Casimir bounds for Cr₇Ni₃ as a 10-site fragment of the square lattice

Sites 1, 2, 3, 7, 8, 9, 10 are Cr³⁺ (s = 3/2); sites 4, 5, 6 are Ni²⁺ (s = 1). H = Σ J Sᵢ·Sⱼ over 11 bonds (model values, cm⁻¹):
J = 20 on 1–3, 2–7, 3–4, 4–8, 5–9, 6–7, 6–10, 8–9, 9–10
J = −8 on 4–5, 5–6
Bound E₀, the lowest of its 442,368 energies, by splitting H into solvable pieces.

Bounds are rounded outwards (lower ones down, upper ones up). Gaps, the slack and its shares come from the printed numbers.

If H is a sum of pieces, E₀ is at least the sum of their lowest eigenvalues. S(A) sums the spins on the sites A, so S(A)² = Σ s(s+1) + 2Σ Sᵢ·Sⱼ. Two such spins of sizes a and b, coupled to c (written a ⊗ b → c), have S(A)·S(B) = [c(c+1) − a(a+1) − b(b+1)]/2. Images are under (1 2)(3 7)(4 6)(8 10).

Minimizing each bond, E₀ ≥ −4×20×(3/2)×(3/2 + 1) − 5×20×1×(3/2 + 1) − 2×8×1×1 = −566. That would need S₉·S(5,8,10) = −2.5 − 2×3.75 = −10, below its minimum −7.5.

A star is a site with some of its neighbours. A linear program shares the couplings among stars:
  20 S₉·S(5,8,10) ≥ −20×(3/2)×(4 + 1) = −150
  20 S₄·S(3,8) ≥ −20×1×(3 + 1) = −80; likewise S₆·S(7,10)
  20 S₁·S₃ ≥ −20×(3/2)×(3/2 + 1) = −75; likewise S₂·S₇
  −8 S₄·S₅ ≥ −8×1×1 = −8; likewise S₅·S₆
So E₀ ≥ −150 − 2×80 − 2×75 − 2×8 = −476. Bicliques such as S(4,9)·S(5,8) gain nothing.

S(A)², S(B)² and S(A)·S(B) commute, so mixed pieces are solvable too, bonded or not:
  −5 S₅·S(4,6,8,10) + 1.5 S(4,6,8,10)² is least at 1 ⊗ 1 → 2: −5×1 + 1.5×2 = −2
  −3 S(4,8)·S(5,10) + 8.5 S(4,8)² + 0.3 S(5,10)² is least at 1/2 ⊗ 5/2 → 3: −3×1.25 + 8.5×0.75 + 0.3×8.75 = 5.25 [2 images]
  20 S₉·S(5,8,10) + 3.7 S(5,8,10)² is least at 3/2 ⊗ 4 → 5/2: 20×(−7.5) + 3.7×20 = −76
  20 S₃·S(1,4) ≥ −20×(3/2)×(5/2 + 1) = −105; likewise S₇·S(2,6)
  −3 S₄·S₆ ≥ −3×1×1 = −3
  −4.4 S₈·S₁₀ ≥ −4.4×(3/2)×(3/2) = −9.9
Pairs in several pieces get their full J: −3 − 5 = −8 on 4–5; 3 − 3 = 0 on 4–6, 4–10; 17 + 3 = 20 on 4–8; 7.4 + 0.6 − 3 − 5 = 0 on 5–8; 7.4 + 3 − 2×3 − 4.4 = 0 on 8–10 (and pairs equivalent by symmetry). Subtract the squares' s(s+1) terms, 24.3×2 + 28×3.75 = 153.6. So E₀ ≥ −2 + 2×5.25 − 76 − 2×105 − 3 − 9.9 − 153.6 = −444.

Any state's mean energy bounds E₀ from above. A collinear state with 3, 5, 7, 8, 10 down frustrates 4–5, 5–6 and gives −4×45 − 5×30 + 2×8 = −314. In a coupled state Sᵢ acts as gᵢS(A) (projection theorem), with g = 1 at first. Joining A to B adds the energy K times the product S(A)·S(B), where K = Σ J gᵢgⱼ over the bonds between them:
  Align S(1,4) to 5/2: g = 2/5 for s = 1 and 3/5 for s = 3/2.
  Align S(2,6) to 5/2: g = 2/5 for s = 1 and 3/5 for s = 3/2.
  Align S(5,8,10) to 4: g = 1/4 for s = 1 and 3/8 for s = 3/2.
  S(1,4) with S₃, 5/2 ⊗ 3/2 → 1: product (2 − 8.75 − 3.75)/2 = −5.25, K = 20×(3/5) + 20×(2/5) = 20, energy −105; g scales by (8.75 − 5.25)/2 = 7/4 and −3/4.
  S(2,6) with S₇, 5/2 ⊗ 3/2 → 1: product (2 − 8.75 − 3.75)/2 = −5.25, K = 20×(3/5) + 20×(2/5) = 20, energy −105; g scales by (8.75 − 5.25)/2 = 7/4 and −3/4.
  S(2,6,7) with S(5,8,10), 1 ⊗ 4 → 3: product (12 − 2 − 20)/2 = −5, K = −8×(1/4)×(7/10) + 20×(3/8)×(7/10) = 3.85, energy −19.25; g scales by (2 − 5)/12 = −1/4 and 5/4.
  S(2,5,6,7,8,10) with S₉, 3 ⊗ 3/2 → 3/2: product (3.75 − 12 − 3.75)/2 = −6, K = 20×(5/16) + 2×20×(15/32) = 25, energy −150; g scales by (12 − 6)/3.75 = 8/5 and −3/5.
  S(1,3,4) with S(2,5…10), 1 ⊗ 3/2 → 1/2: product (0.75 − 2 − 3.75)/2 = −2.5, K = −8×(1/2)×(7/10) + 20×(7/10)×(3/4) = 7.7, energy −19.25.
So E₀ ≤ −2×105 − 2×19.25 − 150 = −398.5, with S = 1/2.

method | certified E₀ | relative gap to −418.36
11 bonds | ≥ −566.00 | 35%
+ 20 stars | ≥ −476.00 | 14%
+ 2 bicliques | ≥ −476.00 | 14%
8 pieces as above | ≥ −444.00 | 6.1%
SDP, ⟨O†O⟩ ≥ 0 for O linear in the spins (25 moments, <0.1 s) | ≥ −542.27 | 30%
SDP, O quadratic (560 moments, 0.3 s) | ≥ −421.38 | 0.72%
collinear | ≤ −314.00 | 25%
coupled | ≤ −398.50 | 4.7%
matrix-product state (73 multiplets kept, S = 1/2, 0.7 s) | ≤ −418.36 | 0

Uncertified ⟨Sᵢ·Sⱼ⟩, averaged over images, in the matrix-product state (coupled state in brackets): −3.36 (−3.15) on 1–3, −1.76 (−2.10) on 3–4, −0.58 (−0.88) on 4–5, −2.02 (−1.31) on 4–8, −1.95 (−1.88) on 5–9, −2.57 (−2.81) on 8–9. The last split's slack, −418.36 + 444 = 25.64, divides among its pieces by how far their means in that state (from unrounded correlations) exceed their minima:
piece | mean | minimum | share with images
−3 S(4,8)·S(5,10) + 8.5 S(4,8)² + 0.3 S(5,10)² | 12.55 | 5.25 | 57%
20 S₃·S(1,4) | −102.44 | −105 | 20%
−4.4 S₈·S₁₀ | −8.1 | −9.9 | 7%
−5 S₅·S(4,6,8,10) + 1.5 S(4,6,8,10)² | −0.4 | −2 | 6%
−3 S₄·S₆ | −1.6 | −3 | 5%
20 S₉·S(5,8,10) + 3.7 S(5,8,10)² | −74.9 | −76 | 4%
Rounding makes the shares total 99%.